Binary alloy on the flattened diamond lattice, with V₁, V₂, V₃, V₄ and V₅

The infinite flattened diamond lattice has sites (0,0,0), (1,1,1), repeated with periods (0,0,4), (2,0,2) and (0,2,2), with metric R² = 7x² + 7y² + z². Each site has an occupation n = 0 or 1, and H = Σ V nᵢnⱼ, counting each pair once, with couplings labelled by symmetry class. A solute atom has n = 1, and a host atom n = 0.

class | R² | example | pairs per site
1 | 15 | (0,0,0) to (1,1,1) | 2
2 | 16 | (0,0,0) to (0,0,4) | 1
3 | 23 | (0,0,0) to (−1,1,3) | 2
4 | 32 | (0,0,0) to (2,0,2) | 4
5 | 39 | (0,0,0) to (1,1,5) | 2

Bound the least energy per site E₀ at each concentration θ from 0 to 1/2, for (V₁, V₂, V₃, V₄, V₅) = (10, 4, 5, 5, −4), (12, 11, 9, 7, 1), (12, 10, 8, 6, 3), (12, 8, 5, 6, 4) and (3, 1, 1, 1, 1).

With spatial averages θ = ⟨n⟩ and P = ⟨nᵢnⱼ⟩, the energy per site is E = 2V₁P₁ + V₂P₂ + 2V₃P₃ + 4V₄P₄ + 2V₅P₅. An inequality that holds in every state of a small cluster can be averaged over all the cluster's symmetry images. That makes it a linear constraint on these moments in any configuration, periodic or not. Below, a, b, c, … are the values on a cluster's sites, in order, and brackets give the classes of their pairs. Coexisting domains of two structures attain the chord between their points (θ, E). Kanamori's method proves a chord to be E₀ by writing E minus the chord as a sum of nonnegative terms.

For (10, 4, 5, 5, −4), E = 20P₁ + 4P₂ + 10P₃ + 20P₄ − 8P₅. A search of periodic cells suggests these structures, with moments (θ, P₁, P₂, P₃, P₄, P₅):
I: the pure host; (0, 0, 0, 0, 0, 0); E = 0
II: solute atoms only where z ≡ 0 mod 5 (10-site cell, space group I4₁/amd); (1/5, 0, 0, 0, 0, 1/5); E = −8/5
III: solute atoms only where z ≡ 0, 1 mod 5 (10-site cell, space group I4₁/amd); (2/5, 1/5, 1/5, 0, 0, 2/5); E = 8/5
IV: host atoms only where z ≡ 0, 1 mod 5 (10-site cell, space group I4₁/amd); (3/5, 2/5, 2/5, 1/5, 1/5, 3/5); E = 54/5

On the pair a (0,0,0), b (1,1,5) [in class 5], L₁ = ⟨a(1−b)⟩ = θ − P₅ ≥ 0.
Chord I–II is exact, as E + 8θ = 8L₁ + 20P₁ + 4P₂ + 10P₃ + 20P₄ ≥ 0.
On the triangle a (0,0,−4), b (0,0,0), c (1,1,1) [bc in class 1; ab in 2; ac in 5], the integer N = b+c−a has ⟨N⟩ = θ and ⟨N²⟩ = 3θ + 2P₁ − 2P₂ − 2P₅, so N(N−1) ≥ 0 gives L₂ = θ + P₁ − P₂ − P₅ ≥ 0.
On a (0,0,0), b (1,1,1), c (2,0,2), d (1,−1,3), e (0,0,4) [ab, bc, cd, de in 1; ae in 2; ad, be in 3; ac, bd, ce in 4], N = a+b+c+d+e has ⟨N⟩ = 5θ and ⟨N²⟩ = 5θ + 8P₁ + 2P₂ + 4P₃ + 6P₄, so (N−1)(N−2) ≥ 0 gives L₃ = 1 − 5θ + 4P₁ + P₂ + 2P₃ + 3P₄ ≥ 0.
Chord II–III is exact, as E − (16θ − 24/5) = (36/5)L₁ + (4/5)L₂ + (24/5)L₃ + (2/5)P₃ + (28/5)P₄ ≥ 0.
On (0,0,0), (1,1,1), (2,0,2) [ab, bc in 1; ac in 4], (a−b+c)(a−b+c−1) ≥ 0 gives L₄ = θ − 2P₁ + P₄ ≥ 0.
On (1,1,−3), (0,0,0), (2,0,2) [ab in 3; bc in 4; ac in 5], (b+c−a)(b+c−a−1) ≥ 0 gives L₅ = θ − P₃ + P₄ − P₅ ≥ 0.
On the sites of L₃, N = a+b+c+d+e has ⟨N⟩ = 5θ and ⟨N²⟩ = 5θ + 8P₁ + 2P₂ + 4P₃ + 6P₄, so (N−2)(N−3) ≥ 0 gives L₆ = 3 − 10θ + 4P₁ + P₂ + 2P₃ + 3P₄ ≥ 0.
Chord III–IV is exact, as E − (46θ − 84/5) = (26/5)L₁ + (8/5)L₂ + 2L₄ + (6/5)L₅ + (28/5)L₆ ≥ 0.

The formation energies E − 46θ are −54/5 (II), −84/5 (III) and −84/5 (IV). A linear program at fixed θ also bounds E₀, starting from the range that the one-site moment leaves each term alone (Fréchet's inequalities). The table gives its bound at the θ of II and III as larger clusters are admitted, and the worst gap there, relative to the 144/25 by which III beats a random arrangement with the same θ, which has E = 184/25.

θ | 1/5 | 2/5 | gap
each term alone (Fréchet) | −8/5 | −16/5 | 83%
plus L on ≤ 3 sites | −8/5 | −16/5 | 83%
plus L on ≤ 5 sites | −8/5 | 8/5 | 0

For (12, 11, 9, 7, 1), E = 24P₁ + 11P₂ + 18P₃ + 28P₄ + 2P₅. The candidates are:
I: θ = 0, E = 0
V: solute atoms only where z ≡ 0 mod 6 (6-site cell, space group I-4m2); (1/6, 0, 0, 0, 0, 0); E = 0
II: θ = 1/5, E = 2/5
VI: solute atoms only where z ≡ 0, 5 mod 6 (6-site cell, space group Imma); (1/3, 1/6, 0, 0, 0, 1/6); E = 13/3
III: θ = 2/5, E = 39/5
VII: solute atoms only where z ≡ 0, 1, 2 mod 6 (6-site cell, space group I-4m2); (1/2, 1/3, 1/6, 0, 1/6, 1/3); E = 91/6

Chord I–V is exact, as E = 24P₁ + 11P₂ + 18P₃ + 28P₄ + 2P₅ ≥ 0.
On a (1,−1,−1), b (0,0,0), c (1,1,1), d (2,0,2), e (1,−1,3), f (0,0,4) [ab, bc, cd, de, ef in 1; ae, bf in 2; ad, be, cf in 3; ac, bd, ce, df in 4; af in 5], N = a+b+c+d+e+f has ⟨N⟩ = 6θ and ⟨N²⟩ = 6θ + 10P₁ + 4P₂ + 6P₃ + 8P₄ + 2P₅, so (N−1)(N−2) ≥ 0 gives L₇ = 1 − 6θ + 5P₁ + 2P₂ + 3P₃ + 4P₄ + P₅ ≥ 0.
Chord V–II is exact, as E − (12θ − 2) = 2L₇ + 14P₁ + 7P₂ + 12P₃ + 20P₄ ≥ 0.
Chord II–VI is exact, as E − ((59/2)θ − 11/2) = (7/2)L₃ + 2L₇ + (7/2)P₂ + 5P₃ + (19/2)P₄ ≥ 0.
On (0,0,0), (2,0,2), (0,0,4) [ac in 2; ab, bc in 4], (a+b+c−1)(a+b+c−2) ≥ 0 gives L₈ = 1 − 3θ + P₂ + 2P₄ ≥ 0.
On the tetrahedron a (2,0,−2), b (0,0,0), c (1,1,1), d (1,−1,3) [bc in 1; ac, bd in 3; ab, cd in 4; ad in 5], N = a+b+c+d has ⟨N⟩ = 4θ and ⟨N²⟩ = 4θ + 2P₁ + 4P₃ + 4P₄ + 2P₅, so (N−1)(N−2) ≥ 0 gives L₉ = 1 − 4θ + P₁ + 2P₃ + 2P₄ + P₅ ≥ 0.
On the tetrahedron a (0,0,0), b (1,1,1), c (−1,1,3), d (0,0,4) [ab, cd in 1; ad in 2; ac, bd in 3; bc in 4], N = a+b+c+d has ⟨N⟩ = 4θ and ⟨N²⟩ = 4θ + 4P₁ + 2P₂ + 4P₃ + 2P₄, so (N−1)(N−2) ≥ 0 gives L₁₀ = 1 − 4θ + 2P₁ + P₂ + 2P₃ + P₄ ≥ 0.
Chord VI–III is exact, as E − (52θ − 13) = (13/3)L₃ + (13/3)L₈ + 2L₉ + (7/3)L₁₀ + (2/3)P₃ ≥ 0.
Chord III–VII is exact, as E − ((221/3)θ − 65/3) = (13/3)L₆ + (13/3)L₈ + 2L₉ + (7/3)L₁₀ + (2/3)P₃ ≥ 0.
The formation energies E − 83θ are −83/6 (V), −81/5 (II), −70/3 (VI), −127/5 (III) and −79/3 (VII). At θ = 1/2 the linear program's bound, with Fréchet's inequalities always kept, drops from 91/6 to 131/10 without L₆, 29/2 without L₈, 29/2 without L₉ and 119/8 without L₁₀. No other single L matters there.

For (12, 10, 8, 6, 3), E = 24P₁ + 10P₂ + 16P₃ + 24P₄ + 6P₅. The candidates are:
I: θ = 0, E = 0
V: θ = 1/6, E = 0
VIII: solute atoms only where z ≡ 0, 1 mod 7 (14-site cell, space group I4₁/amd); (2/7, 1/7, 0, 0, 0, 0); E = 24/7
VI: θ = 1/3, E = 5
IX: solute atoms only where z ≡ 0, 1, 4 mod 7 (14-site cell, space group I4₁/amd); (3/7, 1/7, 2/7, 2/7, 0, 0); E = 76/7
VII: θ = 1/2, E = 47/3

Chord I–V is exact, as E = 24P₁ + 10P₂ + 16P₃ + 24P₄ + 6P₅ ≥ 0.
Chord V–VIII is exact, as E − ((144/5)θ − 24/5) = (24/5)L₇ + (2/5)P₂ + (8/5)P₃ + (24/5)P₄ + (6/5)P₅ ≥ 0.
On the tetrahedron a (0,0,−4), b (2,0,−2), c (0,0,0), d (1,1,1) [cd in 1; ac in 2; bd in 3; ab, bc in 4; ad in 5], N = a+b+c+d has ⟨N⟩ = 4θ and ⟨N²⟩ = 4θ + 2P₁ + 2P₂ + 2P₃ + 4P₄ + 2P₅, so (N−1)(N−2) ≥ 0 gives L₁₁ = 1 − 4θ + P₁ + P₂ + P₃ + 2P₄ + P₅ ≥ 0.
Chord VIII–VI is exact, as E − (33θ − 6) = (9/2)L₇ + L₉ + (1/2)L₁₁ + (1/2)P₂ + 3P₄ ≥ 0.
On the sites of L₇, N = a+b+c+d+e+f has ⟨N⟩ = 6θ and ⟨N²⟩ = 6θ + 10P₁ + 4P₂ + 6P₃ + 8P₄ + 2P₅, so (N−2)(N−3) ≥ 0 gives L₁₂ = 3 − 12θ + 5P₁ + 2P₂ + 3P₃ + 4P₄ + P₅ ≥ 0.
Chord VI–IX is exact, as E − ((123/2)θ − 31/2) = (1/2)L₈ + L₉ + (1/2)L₁₁ + (9/2)L₁₂ + 2P₄ ≥ 0.
On a (1,−1,−1), b (0,0,0), c (1,1,1), d (2,0,2), e (0,0,4) [ab, bc, cd in 1; be in 2; ad, ce in 3; ac, bd, de in 4; ae in 5], N = a+b+c+d+e has ⟨N⟩ = 5θ and ⟨N²⟩ = 5θ + 6P₁ + 2P₂ + 4P₃ + 6P₄ + 2P₅, so (N−2)(N−3) ≥ 0 gives L₁₃ = 3 − 10θ + 3P₁ + P₂ + 2P₃ + 3P₄ + P₅ ≥ 0.
On a (1,1,−3), b (1,−1,−1), c (0,0,0), d (1,1,1), e (2,0,2), f (0,0,4), add these lines, whose means follow the arrows:
  −2(a + f) − 3(c + d) − 4(b + e) → −18θ
  2(bc + de) + cd → 5P₁
  ad + cf → 2P₂
  3be + ac + df → 5P₃
  2(ab + bd + ce + ef) → 8P₄
  ae + bf → 2P₅
Over 2⁶ states the least sum is −5, so L₁₄ = 5 − 18θ + 5P₁ + 2P₂ + 5P₃ + 8P₄ + 2P₅ ≥ 0.
Chord IX–VII is exact, as E − ((202/3)θ − 18) = (2/3)L₈ + (10/3)L₁₂ + (4/3)L₁₃ + (2/3)L₁₄ ≥ 0.
The formation energies E − 80θ are −40/3 (V), −136/7 (VIII), −65/3 (VI), −164/7 (IX) and −73/3 (VII). At θ = 1/2 the linear program's bound drops from 47/3 to 109/7 without L₈, 31/2 without L₁₂ and 139/9 without L₁₃. No other single L matters there.

For (12, 8, 5, 6, 4), E = 24P₁ + 8P₂ + 10P₃ + 24P₄ + 8P₅. The candidates are:
I: θ = 0, E = 0
V: θ = 1/6, E = 0
X: solute atoms only where z ≡ 0 mod 3 (6-site cell, space group I4₁/amd); (1/3, 0, 0, 1/3, 0, 0); E = 10/3
IX: θ = 3/7, E = 60/7
XI: solute atoms only where z ≡ 0, 1, 3, 4, 7 mod 10 (10-site cell, space group I-4m2); (1/2, 1/5, 3/10, 2/5, 1/10, 0); E = 68/5

Chord I–V is exact, as E = 24P₁ + 8P₂ + 10P₃ + 24P₄ + 8P₅ ≥ 0.
Chord V–X is exact, as E − (20θ − 10/3) = (10/3)L₇ + (22/3)P₁ + (4/3)P₂ + (32/3)P₄ + (14/3)P₅ ≥ 0.
On the sites of L₄, (a+b+c−1)(a+b+c−2) ≥ 0 gives L₁₅ = 1 − 3θ + 2P₁ + P₄ ≥ 0.
Chord X–IX is exact, as E − (55θ − 15) = (4/3)L₈ + (10/3)L₁₂ + (11/3)L₁₅ + (13/3)P₄ + (14/3)P₅ ≥ 0.
On the sites of L₁₄, add:
  −(a + f) − 2(b + c + d + e) → −10θ
  bc + cd + de → 3P₁
  ad + cf → 2P₂
  be → P₃
  ab + bd + ce + ef → 4P₄
  ae + bf → 2P₅
Over 2⁶ states the least sum is −3, so L₁₆ = 3 − 10θ + 3P₁ + 2P₂ + P₃ + 4P₄ + 2P₅ ≥ 0.
Chord IX–XI is exact, as E − ((352/5)θ − 108/5) = (6/5)L₈ + (22/5)L₁₃ + (18/5)L₁₅ + (6/5)L₁₆ + (6/5)P₅ ≥ 0.
The formation energies E − 74θ are −37/3 (V), −64/3 (X), −162/7 (IX) and −117/5 (XI). At θ = 3/7 the linear program's bound drops from 60/7 to 54/7 without L₁₅. No other single L matters there.

For (3, 1, 1, 1, 1), E = 6P₁ + P₂ + 2P₃ + 4P₄ + 2P₅. The candidates are:
I: θ = 0, E = 0
V: θ = 1/6, E = 0
XII: solute atoms only where z ≡ 1 mod 4 (4-site cell, space group P-4m2); (1/4, 0, 1/4, 0, 0, 0); E = 1/4
X: θ = 1/3, E = 2/3
XIII: solute atoms only where x ≡ 1 mod 2 (2-site cell, space group I-4m2); (1/2, 0, 1/2, 0, 1/2, 0); E = 5/2

Chord I–V is exact, as E = 6P₁ + P₂ + 2P₃ + 4P₄ + 2P₅ ≥ 0.
Chord V–XII is exact, as E − (3θ − 1/2) = (1/2)L₇ + (7/2)P₁ + (1/2)P₃ + 2P₄ + (3/2)P₅ ≥ 0.
Chord XII–X is exact, as E − (5θ − 1) = L₃ + 2P₁ + P₄ + 2P₅ ≥ 0.
On (0,0,0), (1,1,1), (0,0,4) [ab in 1; ac in 2; bc in 3], (a+b−c)(a+b−c−1) ≥ 0 gives L₁₇ = θ + P₁ − P₂ − P₃ ≥ 0.
Chord X–XIII is exact, as E − (11θ − 3) = L₁₂ + L₁₇ + P₅ ≥ 0.
The formation energies E − 15θ are −5/2 (V), −7/2 (XII), −13/3 (X) and −5 (XIII).

The searches whose results were kept took 0.2 s, with candidate clusters and inequalities already listed.